BH₃⁷⁺ as a centred triangle, lowest π state: a lower bound from the local energy of a combination of Slater functions

An electron moves around these fixed nuclei, with positions (x, y, z) in bohr:
  1: charge 5 at (0, 0, 0)
  2: charge 1 at (1, 0, 0)
  3: charge 1 at (−0.5, 0.87, 0)
  4: charge 1 at (−0.5, −0.87, 0)
E is the lowest level that is odd in z. In atomic units, without the constant repulsion between the nuclei, H = −∇²/2 + V, where V is the sum over the nuclei of −(charge)/(distance from the nucleus). The lowest such state is χ = z times a positive function, as it has no nodes beyond those that its symmetry forces. Since ∇²χ = 0, ∇²(χf) = χΔf, where Δf = ∇²f + 2∇χ·∇f/χ.
A variational calculation with many Gaussians gives E ≈ −5.571 (computed). The task is to prove a lower bound without a basis set.

Terms that are alike share a coefficient, and are written as sums:
  Σ is over all the nuclei
  Σ_A is over nucleus 1
  Σ_B is over nuclei 2, 3 and 4
  Σ_K is over the pairs (1, 2), (1, 3) and (1, 4), 1.0 apart
Inside a sum, a is the electron's distance from the first nucleus and b from the second. So |∇a| = 1 and Δa = 4/a, and c = ∇a·∇b is the cosine of the angle between the directions to the two nuclei. Also r² = x² + y² + z².

For a positive function P, which may have cusps but no kink across a surface, the local energy of φ = χP is
  W = Hφ/φ = V − ΔP/(2P).
For any state ψ of this symmetry, integration by parts gives ⟨ψ|H − W|ψ⟩ = ∫|∇ψ − ψ∇φ/φ|²/2 ≥ 0, so E ≥ inf W (Barta's inequality). If P is a linear combination of fixed functions, W ≥ a given bound is one linear constraint on the coefficients for each point, so the best bound comes from linear programs, and needs no integrals. Only a few constraints are active. Adding a multiple of f to P changes W at the rate ((V − W)f − Δf/2)/P. The sum of these rates, weighted by the active constraints' Lagrange multipliers, is the rate at which the best bound starts to change, so it gives the coefficient's sign. The exception is an f that outgrows P far away, as a negative coefficient would then make P negative. Limits are for ε → 0⁺. Where W diverges, the constraint is that its leading coefficient is not negative, and the rates are those of that coefficient. The rates use the printed coefficients. Multipliers and optimized values are only computed. The multipliers add up to 1, apart from those where W diverges, and negligible ones are left out. “Proved” means that P > 0 and W ≥ the bound were verified for all configurations by interval arithmetic on boxes, with 1/r as a coordinate far away, and with each pole bounded through its coefficient. Proved bounds are rounded down, and the gaps and their percentages come from the bounds and E as printed.

Far away, W tends to −k²/2 if P falls off as exp(−kr), so the bound can only approach E if k ≤ √(−2E) ≈ 3.34. Start with equal orbitals on all the nuclei, P = Σ(exp(−3.1a)). At a nucleus, W has a pole with coefficient 6.2/P minus the charge. For one nucleus of each kind:
  nucleus 1: P ≈ 1.134, coefficient 0.467
  nucleus 2: P ≈ 1.054, coefficient 4.882
No pole is negative, and E ≥ −7.8 is proved, which leaves a gap of 2.2 to the computed E. W is lowest at (0.3, 0, 0), 0.30 from nucleus 1, which is constraint (1).

Each new term comes from a scan of simple ones, with exponents and constants sized from the variational calculation. Every candidate in turn is added, with all the coefficients roughly optimized, and is set aside if that fails or makes them very large. One of the rest is picked by how close its bound comes to the computed E, with a penalty for a long formula. The other candidates shown are sampled afterwards, favouring those that gain, but leaving out any that beat it or nearly tie. Pairs of the candidates shown are tried too, though some may be skipped. A pair is kept only if it looks clearly better than those tried that include the term picked and have no tiny coefficient. The search also tries dropping a term that it added earlier. These tries are reported only when they are adopted.

Round 1. About 45 candidates are tried for a term βf, including these:
  f = Σ_K(ab exp(−5a − 5b)), Δf = Σ_K((4a/b + 4b/a − 10a(3 + c) − 10b(3 + c) + 2c + 50ab(1 + c)) exp(−5a − 5b)).
  f = Σ_A(exp(−3.1a)), Δf = Σ_A((9.61 − 12.4/a) exp(−3.1a)).
  f = Σ_B(exp(−3.1a)/(2 + a)), Δf = Σ_B((−12.4/(a(2 + a)) + 9.61/(2 + a) − 4/(a(2 + a)²) + 6.2/(2 + a)² + 2/(2 + a)³) exp(−3.1a)).
  f = Σ_K(exp(−0.62a − 2.48b)), Δf = Σ_K((−2.48/a − 9.92/b + 0.3844(17 + 8c)) exp(−0.62a − 2.48b)).
  f = Σ_K(exp(−3.1b)/(2 + a)), Δf = Σ_K((−12.4/(b(2 + a)) + 9.61/(2 + a) − 4/(a(2 + a)²) + 6.2c/(2 + a)² + 2/(2 + a)³) exp(−3.1b)).
With all the coefficients optimized again:
  f | rate at (1) | best β | bound
  Σ_K(ab exp(−5a − 5b)) | 0.033 | 13 | −7.45
  Σ_A(exp(−3.1a)) | 2.7 | 11 | −6.16
  Σ_B(exp(−3.1a)/(2 + a)) | −0.97 | −1.7 | −6.53
  Σ_K(exp(−0.62a − 2.48b)) | −1.9 | −0.38 | −7.51
  Σ_K(exp(−3.1b)/(2 + a)) | −0.74 | −1.2 | −7.40
Keep Σ_A(exp(−3.1a)), so that P = Σ(exp(−3.1a)) + β Σ_A(exp(−3.1a)).
With β = 10, E ≥ −6.17 is proved, which leaves a gap of 0.60.

Round 2. About 45 candidates are tried for a term γf, including these:
  f = Σ_K((a − b)² exp(−1.55a − 1.55b)), Δf = Σ_K((8(a − b)/a − 6.2(a − b)²/a − 8(a − b)/b − 6.2(a − b)²/b + 4(1 − c) + 4.805(1 + c)(a − b)²) exp(−1.55a − 1.55b)).
  f = Σ_K(a exp(−3.1b)), Δf = Σ_K((4/a − 12.4a/b + 9.61a − 6.2c) exp(−3.1b)). It outgrows P far away, so γ ≥ 0.
  f = Σ_A(a² exp(−3.1a)), Δf = Σ_A((10 − 24.8a + 9.61a²) exp(−3.1a)). It outgrows P far away, so γ ≥ 0.
  f = Σ_K(ab exp(−1.55a − 1.55b)), Δf = Σ_K((4a/b + 4b/a − 3.1a(3 + c) − 3.1b(3 + c) + 2c + 4.805ab(1 + c)) exp(−1.55a − 1.55b)). It outgrows P far away, so γ ≥ 0.
  f = exp(−3.1√(0.5 + r²)), Δf = (9.61r²/(0.5 + r²) + 3.1r²/((0.5 + r²)√(0.5 + r²)) − 15.5/√(0.5 + r²)) exp(−3.1√(0.5 + r²)).
  f = Σ_K(exp(−3a − 3b)), Δf = Σ_K((−12/a − 12/b + 18 + 18c) exp(−3a − 3b)).
With all the coefficients optimized again:
  f | best γ | bound
  Σ_K((a − b)² exp(−1.55a − 1.55b)) | −2.8 | −5.80
  Σ_K(a exp(−3.1b)) | no gain (meaning under about 1% of what is left to gain)
  Σ_A(a² exp(−3.1a)) | no gain
  Σ_K(ab exp(−1.55a − 1.55b)) | no gain
  exp(−3.1√(0.5 + r²)) | 2.2 | −6.12
  Σ_K(exp(−3a − 3b)) | 0.65 | −6.15
Keep Σ_K((a − b)² exp(−1.55a − 1.55b)), so that P = Σ(exp(−3.1a)) + β Σ_A(exp(−3.1a)) + γ Σ_K((a − b)² exp(−1.55a − 1.55b)).
With γ = −2.8 and β = 13, E ≥ −5.81 is proved, which leaves a gap of 0.24.
At the optimum, the active constraints are:
  (1) (0, 0, 0.9), 0.90 from nucleus 1: multiplier 0.882
  (2) (0.8, 0.5, 0), 0.54 from nucleus 2: multiplier 0.11
  (3) (0.4, 0.8, 0), 0.89 from nucleus 1: multiplier 0.008

Round 3. About 45 candidates are tried for a term δf, including these:
  f = r² exp(−3.1√(0.5 + r²)), Δf = (10 + 9.61r⁴/(0.5 + r²) + 3.1r⁴/((0.5 + r²)√(0.5 + r²)) − 27.9r²/√(0.5 + r²)) exp(−3.1√(0.5 + r²)). It outgrows P far away, so δ ≥ 0.
  f = Σ_A(exp(−3.1a)/(2 + a)), Δf = Σ_A((−12.4/(a(2 + a)) + 9.61/(2 + a) − 4/(a(2 + a)²) + 6.2/(2 + a)² + 2/(2 + a)³) exp(−3.1a)).
  f = r² exp(−3.1√(2 + r²)), Δf = (10 + 9.61r⁴/(2 + r²) + 3.1r⁴/((2 + r²)√(2 + r²)) − 27.9r²/√(2 + r²)) exp(−3.1√(2 + r²)). It outgrows P far away, so δ ≥ 0.
  f = Σ_K((a² − b²) exp(−6a)), Δf = Σ_K((−48a + 24b²/a + 36a² − 36b² + 24bc) exp(−6a)).
With all the coefficients optimized again:
  f | rates at (1), (2), (3) | weighted sum | best δ | bound
  r² exp(−3.1√(0.5 + r²)) | 0.0061, −0.0098, −0.0064 | 0.0043 | no gain
  Σ_A(exp(−3.1a)/(2 + a)) | −0.0079, −0.028, −0.017 | −0.010 | −20 | −5.644
  r² exp(−3.1√(2 + r²)) | −0.0078, −0.0097, −0.0095 | −0.0080 | no gain
  Σ_K((a² − b²) exp(−6a)) | 0.11, 0.096, 0.10 | 0.11 | 0.62 | −5.736
Keep Σ_A(exp(−3.1a)/(2 + a)), so that P = Σ(exp(−3.1a)) + β Σ_A(exp(−3.1a)) + γ Σ_K((a − b)² exp(−1.55a − 1.55b)) + δ Σ_A(exp(−3.1a)/(2 + a)).
With δ = −19.6, γ = −2.78 and β = 20.64, E ≥ −5.645 is proved, which leaves a gap of 0.074.
At the optimum, the active constraints are:
  (1) (0.3, 0.5, 0), 0.58 from nucleus 1: multiplier 0.46
  (2) (0, 0, 0.6), 0.60 from nucleus 1: multiplier 0.42
  (3) (0.8, 0.4, 0), 0.45 from nucleus 2: multiplier 0.12
  (4) (ε, 0, 0), on nucleus 1: the coefficient of 1/ε in W, multiplier 0.03

Round 4. So far k = 3.1. Try other values in P = Σ(exp(−ka)) + β Σ_A(exp(−ka)) + γ Σ_K((a − b)² exp(−0.5ka − 0.5kb)) + δ Σ_A(exp(−ka)/(2 + a)), optimizing the coefficients for each:
  k = 2.4: −5.956
  k = 2.6: −5.874
  k = 2.9: −5.768
  k = 3.1: −5.644
  k = 3.3: −5.756
So k stays at 3.1.

Round 5. About 40 candidates are tried for a term ηf, including these:
  f = Σ_K((a² − b²) exp(−6a)).
  f = Σ_K(ab exp(−1.55a − 1.55b)). It outgrows P far away, so η ≥ 0.
  f = z² exp(−3.1√(2 + r²))/(2 + r²), Δf = (6/(2 + r²) − 27.9z²/((2 + r²)√(2 + r²)) − 18z²/(2 + r²)² + 9.61r²z²/(2 + r²)² + 15.5r²z²/((2 + r²)²√(2 + r²)) + 8r²z²/(2 + r²)³) exp(−3.1√(2 + r²)).
  f = exp(−6√(0.5 + r²)), Δf = (36r²/(0.5 + r²) + 6r²/((0.5 + r²)√(0.5 + r²)) − 30/√(0.5 + r²)) exp(−6√(0.5 + r²)).
With all the coefficients optimized again:
  f | rates at (1), (2), (3), (4) | weighted sum | best η | bound
  Σ_K((a² − b²) exp(−6a)) | 0.13, 0.13, 0.11, −2.1 | 0.065 | 0.037 | −5.643
  Σ_K(ab exp(−1.55a − 1.55b)) | −0.21, −0.19, −0.20, −0.12 | −0.20 | no gain
  z² exp(−3.1√(2 + r²))/(2 + r²) | −0.0049, −0.0015, −0.0056, 0 | −0.0036 | −7.1 | −5.626
  exp(−6√(0.5 + r²)) | 0.0034, 0.0037, −0.0030, −0.0070 | 0.0025 | 3.8 | −5.640
Keep z² exp(−3.1√(2 + r²))/(2 + r²), so that P = Σ(exp(−3.1a)) + β Σ_A(exp(−3.1a)) + γ Σ_K((a − b)² exp(−1.55a − 1.55b)) + δ Σ_A(exp(−3.1a)/(2 + a)) + ηz² exp(−3.1√(2 + r²))/(2 + r²).
With η = −7, δ = −20.9, γ = −2.64 and β = 21.67, E ≥ −5.627 is proved, which leaves a gap of 0.056.
At the optimum, the active constraints are:
  (1) (0, 0, 0.8), 0.80 from nucleus 1: multiplier 0.69
  (2) (0.3, 0.6, 0), 0.67 from nucleus 1: multiplier 0.17
  (3) (0.8, 0.4, 0), 0.45 from nucleus 2: multiplier 0.14
  (4) (ε, 0, 0), on nucleus 1: the coefficient of 1/ε in W, multiplier 0.12

Round 6. About 40 candidates are tried for a term ζf, including these:
  f = z² exp(−3.1√(0.5 + r²))/(0.5 + r²), Δf = (6/(0.5 + r²) − 27.9z²/((0.5 + r²)√(0.5 + r²)) − 18z²/(0.5 + r²)² + 9.61r²z²/(0.5 + r²)² + 15.5r²z²/((0.5 + r²)²√(0.5 + r²)) + 8r²z²/(0.5 + r²)³) exp(−3.1√(0.5 + r²)).
  f = Σ_K((a² − b²) exp(−10a)), Δf = Σ_K((−80a + 40b²/a + 100a² − 100b² + 40bc) exp(−10a)).
  f = Σ_K((a² − b²) exp(−6a)).
  f = Σ_K(exp(−3.1b)/(2 + a)).
  f = Σ_K(ab exp(−1.55a − 1.55b)). It outgrows P far away, so ζ ≥ 0.
One more from the sample is left out, because its weighted sum of rates is unreliable.
With all the coefficients optimized again:
  f | rates at (1), (2), (3), (4) | weighted sum | best ζ | bound
  z² exp(−3.1√(0.5 + r²))/(0.5 + r²) | 0.075, −0.081, −0.060, 0 | 0.030 | 0.27 | −5.620
  Σ_K((a² − b²) exp(−10a)) | 0.023, 0.048, 0.011, −4.2 | −0.48 | −0.030 | −5.615
  Σ_K((a² − b²) exp(−6a)) | 0.12, 0.14, 0.10, −2.0 | −0.12 | −0.090 | −5.618
  Σ_K(exp(−3.1b)/(2 + a)) | −0.046, −0.049, 0.46, −0.025 | 0.021 | 2.8 | −5.620
  Σ_K(ab exp(−1.55a − 1.55b)) | −0.040, −0.15, −0.20, −0.12 | −0.096 | no gain
Keep Σ_K((a² − b²) exp(−10a)), so that P = Σ(exp(−3.1a)) + β Σ_A(exp(−3.1a)) + γ Σ_K((a − b)² exp(−1.55a − 1.55b)) + δ Σ_A(exp(−3.1a)/(2 + a)) + ηz² exp(−3.1√(2 + r²))/(2 + r²) + ζ Σ_K((a² − b²) exp(−10a)).
With ζ = −0.03, η = −9, δ = −22.9, γ = −2.67 and β = 22.54, E ≥ −5.616 is proved, which leaves a gap of 0.045.
At the optimum, the active constraints are:
  (1) (0, 0, 0.94), 0.94 from nucleus 1: multiplier 0.466
  (2) (0.2, 0.4, 0), 0.45 from nucleus 1: multiplier 0.41
  (3) (0.78, 0.35, 0), 0.41 from nucleus 2: multiplier 0.12
  (4) (0.05, 0.08, 0), 0.094 from nucleus 1: multiplier 0.004

Round 7. About 35 candidates are tried for a term κf, including these:
  f = Σ_K(exp(−3a − 3b)).
  f = Σ_K((a² − b²) exp(−6a)).
  f = Σ_K(exp(−3.1b)/(2 + a)).
  f = Σ_K(ab exp(−1.55a − 1.55b)). It outgrows P far away, so on its own it needs κ ≥ 0.
  f = Σ_B(a³ exp(−3.1a)), Δf = Σ_B((18a − 31a² + 9.61a³) exp(−3.1a)). It outgrows P far away, so on its own it needs κ ≥ 0.
The rates are left out, because not all their weighted sums are reliable.
With all the coefficients optimized again:
  f | best κ | bound
  Σ_K(exp(−3a − 3b)) | 0.61 | −5.609
  Σ_K((a² − b²) exp(−6a)) | 0.16 | −5.613
  Σ_K(exp(−3.1b)/(2 + a)) | 3.0 | −5.604
  Σ_K(ab exp(−1.55a − 1.55b)) | no gain
  Σ_B(a³ exp(−3.1a)) | no gain
Some of their pairs, including the one that looked best, as κf + νg:
  f | g | best κ, ν | bound
  Σ_K(exp(−3a − 3b)) | Σ_K(exp(−3.1b)/(2 + a)) | 0.27, 2.7 | −5.604
  Σ_K((a² − b²) exp(−6a)) | Σ_K(exp(−3.1b)/(2 + a)) | 0.12, 3.3 | −5.603
  Σ_K(ab exp(−1.55a − 1.55b)) | Σ_B(a³ exp(−3.1a)) | −0.22, 0.022 | −5.597
  Σ_K(exp(−3a − 3b)) | Σ_K((a² − b²) exp(−6a)) | 0.89, −0.11 | −5.609
Keep Σ_K(ab exp(−1.55a − 1.55b)) and Σ_B(a³ exp(−3.1a)), so that P = Σ(exp(−3.1a)) + β Σ_A(exp(−3.1a)) + γ Σ_K((a − b)² exp(−1.55a − 1.55b)) + δ Σ_A(exp(−3.1a)/(2 + a)) + ηz² exp(−3.1√(2 + r²))/(2 + r²) + ζ Σ_K((a² − b²) exp(−10a)) + κ Σ_K(ab exp(−1.55a − 1.55b)) + ν Σ_B(a³ exp(−3.1a)).
With ν = 0.02, κ = −0.207, ζ = −0.05, η = −4, δ = −22.9, γ = −2.66 and β = 22.03, E ≥ −5.598 is proved, which leaves a gap of 0.027.

In all, P = Σ(exp(−3.1a)) + 22.03 Σ_A(exp(−3.1a)) − 2.66 Σ_K((a − b)² exp(−1.55a − 1.55b)) − 22.9 Σ_A(exp(−3.1a)/(2 + a)) − 4z² exp(−3.1√(2 + r²))/(2 + r²) − 0.05 Σ_K((a² − b²) exp(−10a)) − 0.207 Σ_K(ab exp(−1.55a − 1.55b)) + 0.02 Σ_B(a³ exp(−3.1a))
gives E ≥ −5.598. The gap is 0.48% of the binding energy, −E.